Bounds on the strength of the ²A₁ → ²B₁ line of AlH₂

AlH₂ lies in the yz plane, with z pointing from Al along the bisector of its two equal bonds. It has Al–H = 1.61 Å and ∠HAlH = 118°. Ĥ is the Coulomb Hamiltonian of 5 electrons in all 12 6-31G orbitals outside a frozen core of 10 electrons, where Hartree–Fock (ROHF) fills 4a₁² 2b₂² 5a₁¹. Its rounded integrals define a finite-basis problem, not the continuum one. Energies are in mEh, with totals counted from E(ROHF) = −242.989 Eh. The spin-averaged Fock levels are 4a₁ −541 (52% on H), 2b₂ −420 (69% on H), 5a₁ −125 (90% on Al), 2b₁ 28, 3b₂ 155, 6a₁ 170, 7a₁ 225, 3b₁ 317, 8a₁ 330, 4b₂ 347, 9a₁ 1202 and 5b₂ 1236. Percentages are uncertified weights of orbitals on sets of like atoms and, below, of vectors in excitations i → a of the ROHF determinant (only the largest are listed).

ψ₀ is the lowest of 2386 ²A₁ states and ψ₁ the lowest of 1926 ²B₁ states (in C₂v), ω above it. Bound T = |⟨ψ₁|Σx|ψ₀⟩|, with the sum over electrons, in bohr, and this component's oscillator strength f = ⅔ωT² (ω in Eh), given sharp floors under the next level of each symmetry. The trial pairs φ₀, φ₁ start from the determinant with ROHF's occupations and its best combination of single excitations (rank 0/1), and are improved by the Ritz method in their Krylov spaces. Bounds are rounded outwards. Widths are taken from the printed bounds; other table entries, intermediate steps and diagnostics use unrounded values.

As an exception, the bounds on f come from the printed ones on T and ω. The sines s₀ and s₁ and the margin e are rounded up, and the percentage after “at least” down.

ψ₁ is 86% 5a₁ → 2b₁. The second levels, rounded down and proved by untimed Cholesky factorizations, are β = 170 for ²A₁ (55% 5a₁ → 6a₁) and 264 for ²B₁ (59% 4a₁ → 2b₁). Filling the highest eigenvalues of x in these orbitals, 3.19, 1.29 and 0, with 5 electrons gives ‖Σx‖ ≤ 9.0.

A trial state with mean energy E and spread σ is within an angle tan θ ≤ σ/(β − E) of its target; call the resulting sines s₀ and s₁. Let t = |⟨φ₁|Σx|φ₀⟩|, and let Δ_j = √(‖Σx φ_j‖² − t²) be the size of whatever else the operator makes of φ_j. Splitting each ψ along and across its φ, Cauchy–Schwarz puts T within e = s₁Δ₀ + s₀Δ₁ + s₀s₁‖Σx‖ of t cos θ₀ cos θ₁.

At Krylov 6, tan θ₀ ≤ 16.06/(170 + 45.24) and tan θ₁ ≤ 18.76/(264 − 14.82), so s₀ = 0.0744 and s₁ = 0.0751. There t = 0.6133, Δ₀ = 1.59 (85% 4a₁ → 2b₁ and 5.6% 4a₁ → 3b₁) and Δ₁ = 2.07 (46% 5a₁ → 6a₁ and 18% 4a₁ 5a₁ → 2b₁²). So e = 0.0751×1.59 + 0.0744×2.07 + 0.0744×0.0751×9.0 ≈ 0.324, and T lies between 0.9944×0.6133 − e and 0.6133 + e, in [0.28, 0.94]. Temple's corrections σ²/(β − E) are 1.20 and 1.41, which put ω in [58.6, 61.3] about E₁ − E₀ = 60.06.
trial pair | dimensions | ms | t | Δ₀ | Δ₁ | s₀ | s₁ | T | ω | f
rank 0/1 | 1/6 | 0.3 | 0.6901 | 1.65 | 2.16 | 0.825 | 0.793 | [0, 9.7] | [−259, 432] | ≤ 28
Krylov 2 | 2/2 | 15 | 0.6813 | 1.62 | 2.13 | 0.485 | 0.496 | [0, 4.7] | [−11, 128] | ≤ 1.9
Krylov 4 | 4/4 | 32 | 0.6461 | 1.59 | 2.08 | 0.172 | 0.193 | [0, 1.7] | [51, 68] | [0, 0.14]
Krylov 6 | 6/6 | 47 | 0.6133 | 1.59 | 2.07 | 0.0744 | 0.0751 | [0.28, 0.94] | [58.6, 61.3] | [0.003, 0.037]
Krylov 8 | 8/8 | 63 | 0.5906 | 1.60 | 2.07 | 0.0328 | 0.0365 | [0.45, 0.73] | [59.62, 60.20] | [0.008, 0.022]
Krylov 12 | 12/12 | 98 | 0.5788 | 1.61 | 2.07 | 0.00872 | 0.00598 | [0.550, 0.607] | [59.919, 59.945] | [0.0120, 0.0148]
Krylov 16 | 16/16 | 130 | 0.5788 | 1.61 | 2.07 | 0.00152 | 0.000865 | [0.5742, 0.5834] | [59.929, 59.930] | [0.01317, 0.01360]
Krylov 24 | 24/24 | 200 | 0.5791 | 1.61 | 2.07 | 7.97×10⁻⁵ | 1.92×10⁻⁵ | [0.57888, 0.57928] | [59.929, 59.930] | [0.013388, 0.013407]

At Krylov 24, 84% of e comes from the lower state's angle alone; the upper state is 250 below its β, and the lower one 216. T's interval, of first order in the errors, is 0.069% of its middle wide, while ω's, of second order, is 0.0017%. This space has no diffuse or outer correlating orbitals, so the real line can lie far from the model's. The starting pair gives f = 0.0220, at least 64% too high.

Varying Al–H, with new orbitals, Krylov 24 gives:
Al–H | upper state | s₀ | s₁ | T | ω
1.40 Å | 88% 5a₁ → 2b₁ | 2.80×10⁻⁵ | 6.32×10⁻⁶ | [0.64598, 0.64613] | [56.598, 56.599]
1.61 Å | 86% 5a₁ → 2b₁ | 7.97×10⁻⁵ | 1.92×10⁻⁵ | [0.57888, 0.57928] | [59.929, 59.930]
1.90 Å | 81% 5a₁ → 2b₁ | 0.000375 | 0.000145 | [0.4532, 0.4553] | [62.846, 62.847]
2.20 Å | 73% 5a₁ → 2b₁ | 0.00206 | 0.000932 | [0.290, 0.303] | [62.923, 62.925]
2.60 Å | 55% 5a₁ → 2b₁ and 25% 2b₂² → 5a₁ 2b₁ | 0.00835 | 0.00354 | [0.065, 0.116] | [53.578, 53.585]

So T falls at each step from 1.40 Å to 2.60 Å. The energy ω is higher at 2.20 Å than at any other value shown.